⁴⁷Ca in the f7/2–p3/2–p1/2–f5/2 shell model with a Gaussian force, spin 1/2

⁴⁷Ca is modelled as seven neutrons outside an inert ⁴⁰Ca core, in the finite basis of the orbits 0f7/2, 1p3/2, 1p1/2 and 0f5/2 at ε = 0, 2.1, 4 and 6.5 MeV. They interact only through the force v exp(−r₁₂²/(0.8 b)²), for oscillator orbitals of length b, with v = −40 MeV in spin singlets and 8 MeV in triplets. Bound E, the lowest of the 415 levels with spin I = 1/2.

Bounds are rounded outwards (lower ones down, upper ones up). Gaps come from the printed numbers.

Some diagonal elements of the interaction V, in MeV:
f7/2–f7/2, J = 0, 2, 4, 6: −1.78, −0.52, −0.25, −0.14
f7/2–p3/2, J = 2…5: −0.89, −0.01, −0.30, 0.13
f7/2–p1/2, J = 3, 4: 0.09, −0.42
p3/2–p3/2, J = 0, 2: −1.52, −0.36
p3/2–p1/2, J = 1, 2: 0.15, −0.87
p1/2–p1/2, J = 0: −0.69
Between J = 0 pairs in f7/2, p3/2, p1/2, f5/2, V ≈ [−1.78, −0.67, −0.50, −1.81; −0.67, −1.52, −1.18, −0.61; −0.50, −1.18, −0.69, −0.39; −1.81, −0.61, −0.39, −1.25].

Average over all determinants of (f7/2)⁷. Pair counts times means of the unrounded V are 21·(−0.3024) for f7/2–f7/2. With Σε = 0, this centroid, taken without regard to spin, is −6.35.

H is the sum over 21 pairs of V + (ε₁ + ε₂)/6, whose lowest eigenvalues are at least −3.311 (J = 0), −1.841 (J = 2), −1.127 (J = 4) and −0.879 (J = 0). So E ≥ 21·(−3.311) ≥ −69.54. By Sasaki's bound one pair state holds at most (7 − 1)/2 = 3 pairs, so filling the multiplets gives E ≥ 3·(−3.311) + 15·(−1.841) + 3·(−1.127) ≥ −40.93.

Minimizing ⟨H⟩ over two-body density matrices that obey necessary conditions gives a lower bound. Coupled to good angular momentum, the matrix has 94 entries, with ⟨I²⟩ = 3/4. D, Q and G require ⟨O†O⟩ ≥ 0 for O = aa, a†a† and a†a, and T1 and T2 require ⟨O†O + OO†⟩ ≥ 0 for a†a†a† and a†a†a, in blocks labelled by the rank of O. Where a row's optimum clearly violates a block not yet imposed, one is named.
conditions | blocks, largest size | E ≥ | gap | violated eigenvalue | time
D | 7, 8 | −45.16 | 993% | G(1): −1.9 | 30 ms
DQ | 14, 8 | −45.16 | 993% | G(1): −1.9 | 60 ms
DG | 15, 13 | −8.38 | 87% | T2(3/2): −0.024 | 90 ms
DQG | 22, 13 | −8.38 | 87% | T2(3/2): −0.024 | 0.1 s
+T1 | 31, 28 | −8.29 | 85% | T2(3/2): −0.014 | 0.3 s
+T2 | 41, 89 | −8.13 | 81% | – | 2 s
From above, diagonalization (7,531 states, 2 s) gives −4.84. So −8.13 ≤ E ≤ −4.84 MeV, with the lower bound from the +T2 row, whose own certificate isn't printed. Gaps to that upper bound are shares of 4.06 MeV, the depth of V's lowest eigenvalue.

In the trial state, the DQG certificate's squares make up its gap of 3.54 MeV (G 87%, D 13%). Of its 8 G blocks, these matter most. Listed, from unrounded values, are the lowest eigenvalue at the DQ optimum, the MeV lost if the block is dropped, its squares' value in the trial state, and the main transitions in its leading square.
block | eigenvalue | loss | value | transitions
(1) | −1.93 | 8.7 | 0.90 | 69% f5/2→f7/2, 8% f7/2→f7/2, 7% p3/2→p3/2
(3) | −1.93 | 0.95 | 1.27 | 41% f5/2→f5/2, 17% f7/2→f7/2, 10% f5/2→f7/2
(2) | −1.79 | 0.18 | 0.42 | 47% f5/2→f7/2, 12% p1/2→p3/2, 12% f5/2→p3/2
(5) | −1.15 | 0.043 | 0.45 | 36% f7/2→f7/2, 31% p3/2→f7/2, 28% f5/2→f5/2
(4) | −1.15 | 0.013 | 0.02 | 80% f5/2→f7/2, 14% p1/2→f7/2

The orbits' occupations (uncertified), and the number of pairs in the fullest J = 0 state:
optimum | f7/2 | p3/2 | p1/2 | f5/2 | pairs
DQ | 3.20 | 1.55 | 0.67 | 1.59 | 12.58
DQG | 6.67 | 0.17 | 0.04 | 0.11 | 1.38
+T1 | 6.54 | 0.29 | 0.05 | 0.12 | 1.41
+T2 | 6.56 | 0.28 | 0.05 | 0.11 | 1.48
diagonalization | 5.78 | 1.00 | 0.14 | 0.07 | 0.58

The lowest level of each of these spins, with the same H, has these two lower bounds and upper bound:
I | DQG | +T2 | E ≤
1/2 | −8.38 | −8.13 | −4.84
3/2 | −8.31 | −8.04 | −5.95
5/2 | −8.19 | −7.86 | −4.81
7/2 | −7.99 | −7.58 | −7.15
9/2 | −7.71 | −7.19 | −4.78
11/2 | −7.29 | −6.52 | −4.62
13/2 | −6.64 | −5.65 | −4.27
These figures can't order I = 1/2, 3/2, 5/2 or 9/2 against I = 7/2. Above the I = 7/2 level, I = 11/2 lies at 0.63 to 2.96 and I = 13/2 lies at 1.50 to 3.31 MeV.